Order of two Bloch levels at Γ in an orthorhombic lattice with space group Pmmm

A particle in the infinite continuum has H = −∇² + V, with

V = −0.8 C₁ + 0.8 C₂ + 0.5 C₃
C₁ = cos x
C₂ = cos x cos y
C₃ = cos y cos z

The coordinates are the phases bᵢ·r of the cell's reciprocal basis, so ∇² = ∂x² + 0.75∂y² + 1.25∂z², with energies in units of ħ²b₁²/2m. Reciprocal vectors G = (h, j, l) have integer entries, and |G|² = h² + 0.75j² + 1.25l².

At Bloch vector k = (0, 0, 0), sector A is even under (x, y, z) → (−x, y, z) and (x, y, −z), and odd under (x, −y, z). Sector B is even under (−x, y, z), (x, −y, z) and (x, y, −z). Bound their lowest levels, E_A and E_B, and Δ = E_B − E_A.

Bounds are rounded outwards (lower ones down, upper ones up). Percentages, and bounds on Δ for this V, come from the printed numbers.

Term by term, V ≥ v = −(0.8×1 + 0.8×1 + 0.5×1) = −2.1.

Sector A has symmetrized waves of kinetic energy 0.75, 1.75, 2, …, of which eight are needed.

function | kinetic energy t | mean square
f₁ = sin y | 0.75 | 1/2
f₂ = cos x sin y | 1.75 | 1/4
f₃ = sin 2y | 3 | 1/2
f₄ = cos x sin 2y | 4 | 1/4
f₅ = sin 2y cos z | 4.25 | 1/4
f₆ = cos 2x sin y | 4.75 | 1/4
f₇ = cos x sin 2y cos z | 5.25 | 1/8
f₈ = cos 2x sin 2y | 7 | 1/4

C₁f₁ = f₂
C₂f₁ = (1/2) f₄
C₃f₁ = (1/2) f₅
Vf₁ = −0.8 f₂ + 0.4 f₄ + 0.25 f₅
C₁f₂ = (1/2) f₁ + (1/2) f₆
C₂f₂ = (1/4) f₃ + (1/4) f₈
C₃f₂ = (1/2) f₇
Vf₂ = −0.4 f₁ + 0.2 f₃ − 0.4 f₆ + 0.25 f₇ + 0.2 f₈

So f₁ has energy θ = 0.75, and squared couplings (after normalization) w₂ = 0.8²/2 = 0.32, w₄ = 0.4²/2 = 0.08 and w₅ = 0.25²/2 = 0.03125. Orthogonal to f₁ and f₂, H ≥ t + v ≥ 2 − 2.1 = −0.1. So E = −0.11 is a lower bound if the Schur complement of H − E on f₁ and f₂ is nonnegative. Each other function lowers that by at most the product of its couplings over t + v − E, which leaves 1/2 × [[a, b], [b, c]], with
a = 0.86 − 0.08/2.01 − 0.03125/2.26 ≥ 0.806
c = 0.93 − 0.04/1.01 − 0.08/2.76 − 0.015625/3.26 − 0.02/5.01 ≥ 0.852
b = −0.4
As a > 0 and ac ≥ b², E_A ≥ −0.11. From above, f₁ + u f₂ has energy (0.75 − 0.8 u + 0.875 u²)/(1 + 0.5 u²), and u = 0.64 gives E_A ≤ 0.50.

Sector B starts at t = 0, 0.75, 1, …, of which eight are needed.

function | t | mean square
g₁ = 1 | 0 | 1
g₂ = cos y | 0.75 | 1/2
g₃ = cos x | 1 | 1/2
g₄ = cos x cos y | 1.75 | 1/4
g₅ = cos y cos z | 2 | 1/4
g₆ = cos x cos y cos z | 3 | 1/8
g₇ = cos 2x | 4 | 1/2
g₈ = cos 2x cos y | 4.75 | 1/4

C₁g₁ = g₃
C₂g₁ = g₄
C₃g₁ = g₅
Vg₁ = −0.8 g₃ + 0.8 g₄ + 0.5 g₅
C₁g₃ = (1/2) g₁ + (1/2) g₇
C₂g₃ = (1/2) g₂ + (1/2) g₈
C₃g₃ = g₆
Vg₃ = −0.4 g₁ + 0.4 g₂ + 0.5 g₆ − 0.4 g₇ + 0.4 g₈

Here θ = 0, and w₃ = 0.8²/2 = 0.32, w₄ = 0.8²/4 = 0.16 and w₅ = 0.5²/4 = 0.0625. Keeping g₁ and g₃, with E = −1.43 below 0.75 − 2.1:
a = 1.43 − 0.16/1.08 − 0.0625/1.33 ≥ 1.234
c = 1.215 − 0.08/0.08 − 0.03125/2.33 − 0.08/3.33 − 0.04/4.08 ≥ 0.167
b = −0.4
As a > 0 and ac ≥ b², E_B ≥ −1.43. From above, g₁ + u g₃ has energy (−0.8 u + 0.5 u²)/(1 + 0.5 u²), and u = 0.64 gives E_B ≤ −0.25.

So far −1.93 ≤ Δ ≤ −0.14, which already puts B lower. Now let P project on a sector's n functions of least kinetic energy, listed above or not. Ritz's upper bound ignores the rest. Schur's lower bound keeps the couplings to them, but lowers V to −2.1 among them. Aronszajn's lowers W = V + 2.1 ≥ 0 to WP(PWP)⁻¹PW, and also bounds the second level, which Temple's inequality needs.

sector | n | Ritz (upper) | Schur | Aronszajn | Temple | (upper − best lower)/splitting | time
A | 1 | 0.75 | −0.60 | −0.47 | no bound | 135% | 5 ms
A | 3 | 0.496 | 0.388 | 0.399 | −0.015 | 11% | 4 ms
A | 7 | 0.459 | 0.435 | 0.437 | 0.408 | 2.4% | 4 ms
A | 17 | 0.44622 | 0.44585 | 0.44586 | 0.44416 | 0.040% | 5 ms
A | 38 | 0.4459268 | 0.4459247 | 0.4459247 | 0.4459037 | 0.00023% | 8 ms
B | 1 | 0.00 | −1.38 | −1.36 | no bound | 151% | 4 ms
B | 3 | −0.28 | −0.97 | −0.87 | no bound | 66% | 5 ms
B | 7 | −0.414 | −0.495 | −0.478 | −0.616 | 7.1% | 6 ms
B | 16 | −0.4529 | −0.4551 | −0.4549 | −0.4664 | 0.22% | 6 ms
B | 36 | −0.454478 | −0.454501 | −0.454500 | −0.454760 | 0.0024% | 8 ms
B | 85 | −0.45449711 | −0.45449712 | −0.45449712 | −0.45449726 | 1.1×10⁻⁶% | 18 ms

Hence −0.90042392 ≤ Δ ≤ −0.90042181, and B is lower. Among all the levels at this k (uncertified), E_A is band 3 and E_B is band 1.

First-order perturbation theory gives Δ = −0.75. Second order gives 0.75 − 0.32/1 − 0.08/3.25 − 0.03125/3.5 ≈ 0.396 for A, which is provably too low, by about 5.5% of |Δ|. For B it gives 0 − 0.32/1 − 0.16/1.75 − 0.0625/2 ≈ −0.443, which is provably too high, by about 1.3% of |Δ|.

By Hellmann–Feynman, ⟨C⟩ is a level's slope in that term's amplitude. Every term has mean 0 in f₁ and g₁. The means in the converged states are uncertified, and the last column is proved.

term | mean in state A | in state B | Δ without the term
C₁ | 0.57 | 0.63 | [−0.841, −0.840]
C₂ | −0.08 | −0.37 | [−0.773, −0.772]
C₃ | −0.04 | −0.16 | [−0.870, −0.869]